Lower bounds from smaller clusters, for charges (−1, +2, −3, +2) of masses (3, 2, 2, 1)

Four point charges move in continuous three-dimensional space, with H = Σ pᵢ²/2mᵢ + Σᵢ<ⱼ qᵢqⱼ/rᵢⱼ and ħ = 1. Particles 1 to 4 have charges −1, +2, −3, +2 and masses 3, 2, 2, 1. E is the bottom of the spectrum, at zero total momentum. Labels such as 12 name groups of particles. Bound E by splitting H.

Bounds are rounded outwards (lower ones down, upper ones up), with each ν in the sums over pairs rounded down. Gaps, and percentages of them, come from the printed numbers.

If H is split into pieces, E is at least the sum of their ground energies. An attraction −g/r with kinetic energy νk²/2, where the momentum k is conjugate to the separation, has the ground energy −g²/(2ν). An isolated pair has ν = 1/mᵢ + 1/mⱼ:
attracting pairs | g | ν | energy alone
12 | 2 | 5/6 | −2.4
14 | 2 | 4/3 | −1.5
23 | 6 | 1 | −18
34 | 6 | 1.5 | −12

Drop the repulsions (13, 24) and divide each particle's kinetic energy equally among its attractions. Rounded down, the pairs get ν₁₂ = 5/12; ν₁₄ = 2/3; ν₂₃ = 0.5; ν₃₄ = 0.75, so E ≥ −½[4/(5/12) + 4/(2/3) + 36/0.5 + 36/0.75] = −67.800. Better, particle 1 gives 0.65 to 12 and 0.35 to 14; 2 gives 0.15 to 12 and 0.85 to 23; 3 gives 0.9 to 23 and 0.1 to 34; 4 gives 0.17 to 14 and 0.83 to 34. Then ν₁₂ = 7/24; ν₁₄ = 0.2866; ν₂₃ = 0.875; ν₃₄ = 0.88, and E ≥ −½[4/(7/24) + 4/0.2866 + 36/0.875 + 36/0.88] ≥ −54.862.

At zero total momentum p₁ can be eliminated, and any combination Σcₙpₙ with cⱼ − cᵢ = 1 (and c₁ = 0) is conjugate to the separation of i and j. A semidefinite program picks
k₁₂ = p₂ + 0.779p₃ + 0.644p₄, ν₁₂ = 0.459
k₁₄ = 0.489p₂ + 0.556p₃ + p₄, ν₁₄ = 0.527
k₂₃ = −0.481p₂ + 0.519p₃ + 0.192p₄, ν₂₃ = 0.935
k₃₄ = −0.155p₂ − 0.328p₃ + 0.672p₄, ν₃₄ = 1.286
To three decimals, Σνk² is 0.832p₂² + 0.832p₃² + 1.333p₄² + 0.666p₂·p₃ + 0.666p₂·p₄ + 0.666p₃·p₄, and twice the kinetic energy is 0.833p₂² + 0.833p₃² + 1.333p₄² + 0.667p₂·p₃ + 0.667p₂·p₄ + 0.667p₃·p₄. Unrounded, the latter minus the former is positive semidefinite. So E ≥ −½[4/0.459 + 4/0.527 + 36/0.935 + 36/1.286] ≥ −41.401.

A triple can also keep part of a repulsion. Each takes a positive part of the kinetic form, which fixes its three ν (rounded here, with their shares of the isolated values; the rest of each is spent in triples that lack that pair). Its energy is at least inf (hφ)/φ for its Hamiltonian h and any φ > 0 (Barta). Here log φ is a polynomial of 255 terms in compactified distances, and Bernstein expansions verify the infimum. With optimized shares:
123: potential −2/r₁₂ − 1.86/r₂₃ + 1.98/r₁₃, with ν₁₂ = 0.4656 (56%), ν₂₃ = 0.3226 (32%), ν₁₃ = 0.1176 (14%). Its pair 23 alone would have −5.362, and the triple is above −5.4413.
234: potential −4.14/r₂₃ − 5.1/r₃₄ + 4/r₂₄, with ν₂₃ = 0.6770 (68%), ν₃₄ = 1.1346 (76%), ν₂₄ = 0.8348 (56%). Its pair 23 alone would have −12.66, and the triple is above −14.1399.
134: potential −2/r₁₄ − 0.9/r₃₄ + 1.02/r₁₃, with ν₁₄ = 0.9774 (73%), ν₃₄ = 0.3594 (24%), ν₁₃ = 0.2144 (26%). Its pair 14 alone would have −2.046, and the triple is above −2.1904.
No attraction goes to 124. So E ≥ −5.4413 − 14.1399 − 2.1904 ≥ −21.772.

From above, 200 correlated Gaussians give E ≤ −21.129, in ball arithmetic. Relative to that energy:
pieces | E ≥ | gap | seconds
pairs, equal shares | −67.800 | 221% | –
pairs, tuned shares | −54.862 | 160% | –
pairs, mixed momenta | −41.401 | 96% | 0.02
triples | −21.772 | 3.0% | 68
Thus −21.772 ≤ E ≤ −21.129, from the row for triples. Triples close 97% of the gap that pairs leave.

The rest is uncertified. The triples' own trial energies add up to −21.676, so up to about 15% of their gap comes from bounding them, and the rest from the splitting. With the repulsions dropped, the best triples would give about −40.6. In the Gaussian state the repulsion is 3.54 (13) and 7.56 (24), or 55% of the pairs' gap of 20.272. Each triple's mean in that state exceeds its bound. The last column is the loss, relative to |E|, of the best splitting without that triple and its copies.
triple | mean | excess, over all copies | loss without it
123 | −5.2185 | 0.2228 | 11%
234 | −13.9186 | 0.2213 | 47%
134 | −1.9924 | 0.1980 | 6.6%

The relaxations' optimal ⟨1/r⟩, beside the Gaussian state's:
pairs | coupling | pairs' optimum | triples' optimum | Gaussians
12 | −2 | 4.36 | 1.7 | 1.24
13 | +3 | dropped | 1.3 | 1.18
14 | −2 | 3.80 | 1.7 | 1.38
23 | −6 | 6.42 | 5.4 | 5.64
24 | +4 | dropped | 1.8 | 1.89
34 | −6 | 4.67 | 2.5 | 2.39